Bounds from concavity in the Hubbard model on a chain with hexagons and five sites per cell at n = 1

Spin-½ electrons move on an infinite one-dimensional lattice with sites A, B, C, D and E in each cell. Each cell's bonds, with the far end's cell offset in brackets, are of four types:
  α: A–B
  β: A–D, C–A(1)
  γ: A–E
  δ: B–C, D–B(1)
Coordination numbers are 4 for A, 3 for B, 2 for C and D, and 1 for E.

  H = −Σ_bonds t T_ij + Σ_sites (U/2) q_i²,

with T_ij = Σ_σ (c†_iσ c_jσ + h.c.) and q_i = n_i − 1. Here t = 1 and U = 4. There is n = 1 electron per site, and e is the ground-state energy per site. What do energy bounds at other values of U prove about w = ⟨∂H/∂U⟩ per site, in any ground state at U = 4?

Bounds on e and w are rounded outwards (lower ones down, upper ones up). Gaps come from the printed numbers.

Here w = 0.1⟨q_i² on A⟩ + 0.1⟨q_i² on B⟩ + 0.2⟨q_i² on C and D⟩ + 0.1⟨q_i² on E⟩, averaged over equivalent terms. The ground state at U = 4 is a trial state at any other U, so e(U) ≤ e(4) + (U − 4)w. A lower bound at a larger U therefore limits w from below, and one at a smaller U from above.

Lower bounds come from Anderson's argument. In a symmetry-averaged state equivalent terms have equal means, so one cell of H has the same mean as any cluster operator h with the same total coefficient for each type of term. That mean is at least the lowest level of h over all particle numbers, or the sum of these if several clusters share h. The equivalent sites are C ~ D. The coefficients are optimized on the sites A0 D0 E0 B1 (I) and D0 A1 B1 C1 (II), and then on B0 C0 D0 A1 B1 C1 D1 E1, there with T_ij and S_i·S_j allowed on further pairs (S_i the spin at i), in 31 s a point. Sites are named by position, so B1 is site B of cell 1. Upper bounds are from matrix-product states of bond dimension up to 56. The gap between the two is given relative to the energy that the upper bound gains over uncorrelated sites, filled at random so as to minimize just the on-site terms. These have energy 0.

At U = 4, with sites numbered from 1 as listed, the coefficients on four sites round to
  h on I = −2 T_12 − T_13 − 0.77 T_24 + 1.64 q_1² − 0.21 q_4² + 4 q_2² + 2 q_3².
  h on II = −T_23 − 1.23(T_13 + T_34)/2 + 0.36 q_2² + 2.21 q_3².
With 0, 1, 2, … electrons the lowest levels are about 7.43, 2.13, −1.19, −2.731, −2.733, −2.731, −1.19, 2.13, 7.43 on I; 2.57, −0.30, −1.59, −1.654, −1.654, −1.654, −1.59, −0.30, 2.57 on II. The proved minima give e ≥ [−2.7330 − 1.6542]/5 ≥ −0.878.

At U = 8, the coefficients on four sites round to
  h on I = −2 T_12 − T_13 − 0.93 T_24 + 2.89 q_1² − 0.14 q_4² + 8 q_2² + 4 q_3².
  h on II = −T_23 − 1.07(T_13 + T_34)/2 + 1.11 q_2² + 4.14 q_3².
The levels are about 14.75, 5.95, 1.16, −1.765, −1.767, −1.765, 1.16, 5.95, 14.75 on I; 5.25, 0.69, −0.88, −0.953, −0.953, −0.953, −0.88, 0.69, 5.25 on II. The proved minima give e ≥ [−1.7666 − 0.9534]/5 = −0.544.

The table's other lower bounds, including all those on 8 sites, come from separate certificates that are not shown. Unless stated otherwise, what follows uses the better lower bound in each row.
U | lower bound, 4 sites | lower bound, 8 sites | upper bound | gap
0 | −1.580 | −1.321 | – | –
1 | −1.350 | −1.118 | – | –
2 | −1.161 | −0.947 | −0.872 | 8.6%
3 | −1.007 | −0.802 | – | –
4 | −0.878 | −0.682 | −0.613 | 11%
6 | −0.681 | −0.506 | – | –
8 | −0.544 | −0.392 | −0.354 | 11%
12 | −0.380 | −0.264 | – | –
16 | −0.289 | −0.198 | – | –

The chords from U = 4 are:
  to 0: w ≤ (−0.613 + 1.321)/4 ≤ 0.177
  to 1: w ≤ (−0.613 + 1.118)/3 ≤ 0.169
  to 2: w ≤ (−0.613 + 0.947)/2 ≤ 0.167
  to 3: w ≤ (−0.613 + 0.802) ≤ 0.189
  to 6: w ≥ (−0.506 + 0.613)/2 ≥ 0.053
  to 8: w ≥ (−0.392 + 0.613)/4 ≥ 0.055
  to 12: w ≥ (−0.264 + 0.613)/8 ≥ 0.043
  to 16: w ≥ (−0.198 + 0.613)/12 ≥ 0.034
So 0.055 ≤ w ≤ 0.167, from U = 8 and 2. The trial state has 0.102 (uncertified). With four sites the range is 0.029 to 0.242. The short chord to 6 is not the best, and over so small a step the gap 0.069 amounts to 0.035 in w.

At U = 2 the best chords go to 4 and 0: w ≥ (−0.682 + 0.872)/2 ≥ 0.095 and w ≤ (−0.872 + 1.321)/2 ≤ 0.225, against 0.159 in the trial state.
At U = 8 the best chords go to 12 and 6: w ≥ (−0.264 + 0.354)/4 ≥ 0.022 and w ≤ (−0.354 + 0.506)/2 ≤ 0.076, against 0.040 in the trial state.
Thus w falls by at least 0.019 from U = 2 to 8. Concavity also fills in the table: e(5) is at least the average of −0.682 and −0.506, so at least −0.594, and at most −0.613 + 1 × (0.167) ≤ −0.446.